Weighted cluster bounds for the infinite-U Hubbard model on the square-octagon lattice at n = 3/8

Spin-½ electrons move on an infinite two-dimensional lattice with sites A, B, C and D in each cell, and the operators c are projected so that no site is doubly occupied. Each cell's bonds, with the far end's cell offset in brackets, are of two types:
  α (in squares): A–B, A–D, B–C, C–D, with t = 1
  β (between squares): A–C(1,0), B–D(0,1), with t = 0.5
Each site has three bonds.

  H = −Σ_bonds t T_ij,

with T_ij = Σ_σ (c†_iσ c_jσ + h.c.) and n_i = n_i↑ + n_i↓. There are n = 3/8 electrons per site, or 3/2 per cell, and e is the ground-state energy per site. How well do clusters of 2 to 10 sites bound e from below?

Bounds are rounded outwards (lower ones down, upper ones up). Gaps and percentages come from the printed numbers.

Single bonds. Sharing each site's terms equally among its bonds writes H − μ Σ n_i, with μ = −1.5, as a sum of two-site operators h.
  α, 4 per cell: h = −T_12 + 0.5(n_1 + n_2). With N = 0 to 2 electrons the lowest levels are 0, −0.5 and 1.
  β, 2 per cell: h = −0.5 T_12 + 0.5(n_1 + n_2). The levels are 0, 0 and 1.
A cell has ⟨Σ n_i⟩ = 1.5, so e ≥ [4 × (−0.5) + 2 × (0) − 1.5 × 1.5]/4 = −1.0625.

Upper bounds come from trial states. Uncorrelated sites, filled at random, have energy 0. A Fermi sea with one fixed spin direction on each site (a net spin of 0.19 per site) gives e ≤ −0.5757. Separate strips holding 11/12 of the bonds, in matrix-product states of bond dimension 120, give e ≤ −0.6427. A gap is the distance from a lower bound to −0.6427, relative to the energy 0.6427 gained over the uncorrelated sites.

Anderson's clusters. Averaging a ground state over the lattice's symmetries keeps its energy and gives equivalent terms equal means. All sites are equivalent. So if a cluster operator h has the same total coefficient, for each type of term, as one cell of H − μ Σ n_i, then 4e − 1.5μ = ⟨h⟩, which is at least the lowest level λ of h over all sectors of particle number and Sᶻ. Each bound has its own best μ, and a cluster's means refer to a mixture of the lowest states of h with the right density. The table gives the lower bound on e when each total is shared equally, and when the shares are optimized. Sites are named by position, so B10 is site B of cell (1,0).
row | sites | shape | bonds | largest sector | equal weights | optimized | gap | seconds
(a) | A00 B00 D01 | path | 1α 1β | 6 | −1.0308 | −0.8928 | 39% | <0.1
(b) | A00 B00 C00 D01 | star | 2α 1β | 12 | −0.7966 | −0.7685 | 20% | <0.1
(c) | A00 B00 C00 D00 D01 | 4-ring, one dangling site | 4α 1β | 30 | −0.7693 | −0.7448 | 16% | <0.1
(d) | A00 B00 C00 D00 A01 D01 | 4-ring, two dangling sites | 5α 1β | 90 | −0.7510 | −0.7308 | 14% | 0.2
(e) | A00 B00 C00 D00 D01 C10 | 4-ring, two dangling sites | 4α 2β | 90 | −0.7641 | −0.7212 | 12% | 0.1
(f) | A00 B00 C00 D00 A01 C01 D01 | 4-ring, three dangling sites | 6α 1β | 210 | −0.7367 | −0.7072 | 10% | 0.3
(g) | A01 B10 A11 B11 C11 D11 D12 | 4-ring, three dangling sites | 4α 3β | 210 | −0.7503 | −0.7029 | 9.4% | 0.3
(h) | A00 B00 C00 D00 A01 B01 C01 D01 | two 4-rings | 8α 1β | 560 | −0.7310 | −0.7016 | 9.2% | 0.3
(i) | A01 B10 A11 B11 C11 D11 D12 C21 | 4-ring, four dangling sites | 4α 4β | 560 | −0.7415 | −0.6908 | 7.5% | 0.3
(j) | A00 B00 C00 D00 A01 B01 C01 D01 C10 | two 4-rings, one dangling site | 8α 2β | 1680 | −0.7215 | −0.6943 | 8.0% | 2
(k) | A01 B01 D01 B10 A11 B11 C11 D11 D12 | 4-ring, five dangling sites | 6α 3β | 1680 | −0.7555 | −0.6962 | 8.3% | 1
(l) | A00 B00 C00 D00 A01 B01 C01 D01 B10 C10 | two 4-rings, two dangling sites | 9α 2β | 4200 | −0.7200 | −0.6940 | 8.0% | 9
(m) | A01 B01 D01 B10 A11 B11 C11 D11 D12 C21 | 4-ring, six dangling sites | 6α 4β | 4200 | −0.7492 | −0.6879 | 7.0% | 5
With equal weights (i), (k) and (m) each lose to some smaller cluster. Optimized, (f) with 7 sites beats every equal-weight row. At equal size, optimized (i) beats (h) and (m) beats (l) despite having fewer bonds.

Number the sites as listed, from 1. Row (a) has bonds α 12, β 23. Its optimized weights, at μ = −1.39, round to
  h = −4 T_12 − T_23 + 2.6 n_1 + 3.32 n_2 − 0.36 n_3.
With 0, 1, 2, … electrons the lowest levels are about 0.00, −1.485, −1.490, 5.56. The proved minimum gives e ≥ [−1.4903 − 1.39 × 1.5]/4 ≥ −0.8939. A separate certificate, not shown, has less rounded coefficients, and its own minimum over all particle numbers gives −0.8928.

Row (d) has bonds α 12 14 23 34 56, β 26. Its optimized weights, at μ = −0.78, round to
  h = −2.51(T_12 + T_23)/2 − 1.07(T_14 + T_34)/2 − 0.42 T_56 − T_26 + 1.08(n_1 + n_3)/2 + 1.3 n_2 + 0.32 n_4 + 0.05 n_5 + 0.37 n_6.
The levels are about 0.00, −1.35, −1.752, −1.755, −1.10, 0.07, 3.12. The proved minimum gives e ≥ [−1.7547 − 0.78 × 1.5]/4 ≥ −0.7312. A separate certificate with less rounded coefficients gives −0.7308.

Row (e) has bonds α 12 14 23 34, β 16 25. Its optimized weights, at μ = −0.71, round to
  h = −1.45 T_12 − 1.97(T_14 + T_23)/2 − 0.58 T_34 − (T_16 + T_25)/2 + 2.01(n_1 + n_2)/2 + 0.88(n_3 + n_4)/2 − 0.05(n_5 + n_6)/2.
The levels are about 0.00, −1.40, −1.819, −1.820, −1.58, −0.18, 2.84. The proved minimum gives e ≥ [−1.8203 − 0.71 × 1.5]/4 ≥ −0.7214. A separate certificate with less rounded coefficients gives −0.7212.

Row (i) has bonds α 34 36 45 56, β 15 26 38 47. In its certificate, at μ = −0.77, h is the sum over rows of the coefficient times the average of the operators.
operators | equal share | mean at equal shares (uncertified) | optimized coefficient, rounded
n_i, total 3.08:
  n_1, n_2, n_7, n_8 | 1/2 | 0.27 | 0.03
  n_3, n_4, n_5, n_6 | 1/2 | 0.48 | 3.05
The terms that leave no choice add −4(T_34 + T_36 + T_45 + T_56)/4 − (T_15 + T_26 + T_38 + T_47)/4.
The levels are about 0.00, −1.29, −1.607, −1.606, −1.609, −1.56, −1.33, 0.29, 3.08. The proved minimum gives e ≥ [−1.6089 − 0.77 × 1.5]/4 ≥ −0.6910. A separate certificate with less rounded coefficients gives −0.6908. Equal weights let ⟨n_3⟩ exceed ⟨n_1⟩ by 0.21, and the optimum brings both to about 0.38.

Reweighting (i) gains 0.0507, or 51% of its gap at equal weights.

The gap 0.0481 of (i) splits among the terms of H by the difference of their uncertified means:
term | coefficient per site | mean in the bound | in the best trial state | part of the gap
T_ij on α bonds | −1 | 0.5885 | 0.5850 | 0.0035
T_ij on β bonds | −0.25 | 0.4090 | 0.2310 | 0.0445
These approximate parts add up to 0.0480.

Result: −0.6879 ≤ e ≤ −0.6427, a gap of 7.0%. The lower bound comes from row (m), by a separate certificate that is not shown. The best mean-field energy found, −0.5757, is too high by 0.0670 to 0.1122.